Ground state of a quantum tree with five Dirichlet ends

The wires are BC, BE, CD, JK, LM, IO of length 1; AB, CF, DG, FI, GH, GJ, JL, DO, FO, IO, LO of length 2. On each, the Hamiltonian is −d²/dx². At an end marked O, ψ = 0. At the vertices A to M, ψ is continuous and its outgoing slopes add up to zero. Bound the lowest level λ₁.

Bounds are rounded outwards (lower ones down, upper ones up), and the tabulated energies are rounded up. Gaps come from the printed bounds.

The total length is 28, and cutting AB, BC, BE, GH, JK or LM would isolate a part from O, so rearrangement onto an interval with one free end gives λ₁ ≥ π²/3136 ≥ 0.00314.

The torsion function w solves −w″ = 1. Its vertex values, named after the vertices, obey Σ(own − neighbour's)/ℓ = Σℓ/2, summed over a vertex's wires, of lengths ℓ:

A − B = 2
−A + 5B − 2C − 2E = 4
−2B + 5C − 2D − F = 4
−2C + 4D − G = 5
−2B + 2E = 1
−C + 3F − I = 6
−D + 3G − H − J = 6
−G + H = 2
−F + 4I = 5
−G + 4J − 2K − L = 5
−2J + 2K = 1
−J + 4L − 2M = 5
−2L + 2M = 1

So (A, B, C, D, E, F, G, H, I, J, K, L, M) = (8839, 8035, 6628, 5996, 8236, 3470, 8718, 9522, 1370, 8224, 8425, 5318, 5519)/402.

wire | ℓ | w, with x from the first end | maximum | ∫w | ∫w²
AB | 2 | 8839/402 − x²/2 | 21.99 at A | 42.64 | 909.87
BC | 1 | 8035/402 − 3x − x²/2 | 19.99 at B | 18.32 | 336.68
BE | 1 | 8035/402 + x − x²/2 | 20.49 at E | 20.32 | 412.96
CD | 1 | 3314/201 − 431x/402 − x²/2 | 16.49 at C | 15.78 | 249.37
CF | 2 | 3314/201 − 1177x/402 − x²/2 | 16.49 at C | 25.79 | 342.79
DG | 2 | 2998/201 + 1763x/402 − x²/2 | 21.69 at G | 37.27 | 702.16
FI | 2 | 1735/201 − 108x/67 − x²/2 | 8.632 at F | 12.71 | 85.32
GH | 2 | 1453/67 + 2x − x²/2 | 23.69 at H | 46.04 | 1060.54
GJ | 2 | 1453/67 + 155x/402 − x²/2 | 21.76 at x = 155/402 | 42.81 | 916.68
JK | 1 | 4112/201 + x − x²/2 | 20.96 at K | 20.79 | 432.29
JL | 2 | 4112/201 − 1051x/402 − x²/2 | 20.46 at J | 34.35 | 598.83
LM | 1 | 2659/201 + x − x²/2 | 13.73 at M | 13.56 | 183.96
DO | 2 | 2998/201 − 1298x/201 − x²/2 | 14.92 at D | 15.58 | 158.52
FO | 2 | 1735/201 − 1333x/402 − x²/2 | 8.632 at F | 9.30 | 55.69
IO | 2 | 685/201 − 283x/402 − x²/2 | 3.408 at I | 4.07 | 10.28
IO | 1 | 685/201 − 1169x/402 − x²/2 | 3.408 at I | 1.79 | 4.16
LO | 2 | 2659/201 − 2257x/402 − x²/2 | 13.23 at L | 13.90 | 125.75

For a positive function, the least value of −w″/w is a lower bound (Barta), so λ₁ ≥ 1/max w ≥ 0.04221. As a trial state, w gives λ₁ ≤ ∫w/∫w² ≈ 375.02/6585.9, at most 0.05695.

Grounding one more vertex (ψ = 0 there) gives a lowest level of at most λ₂. The new torsion function peaks at 20.42 for A, 18.27 for B, 209/13 for C, 27/2 for D, 19.76 for E, 493/23 for F, 553/36 for G, 18.24 for H, 653/28 for I, 18.07 for J, 19.20 for K, 20.15 for L and 20.82 for M. With D grounded it has A = 619/58, B = 503/58, C = 150/29, E = 266/29, F = 131/29, G = 21/2, H = 25/2, I = 69/29, J = 13, K = 27/2, L = 19/2, M = 10 and peaks at K, so Barta gives λ₂ ≥ 0.0740.

The energy of w is 375.02/6585.9 ≈ 0.05694, and its variance is 28/6585.9 − 0.05694² ≈ 0.001009. Temple's bound is 0.05694 − 0.001009/(0.074 − 0.05694), which leaves nothing. Each further step solves −v″ = w and replaces w by v. The table gives its energy and variance, and Temple's bound both with λ₂ ≥ 0.074 and with λ₂ ≥ 0.108, which an exact count of levels proves.

step | upper | variance | lower, with 0.074 | with 0.108 | smaller gap/upper | time so far
1 | 0.05695 | 0.001009 | no bound | 0.03718 | 35% | <1 ms
2 | 0.05527 | 1.13×10⁻⁵ | 0.05466 | 0.05505 | 0.40% | 3 ms
3 | 0.0552204 | 5.8×10⁻⁷ | 0.055189 | 0.055209 | 0.021% | 5 ms
4 | 0.05521449 | 1.014×10⁻⁷ | 0.0552090 | 0.0552125 | 0.0036% | 8 ms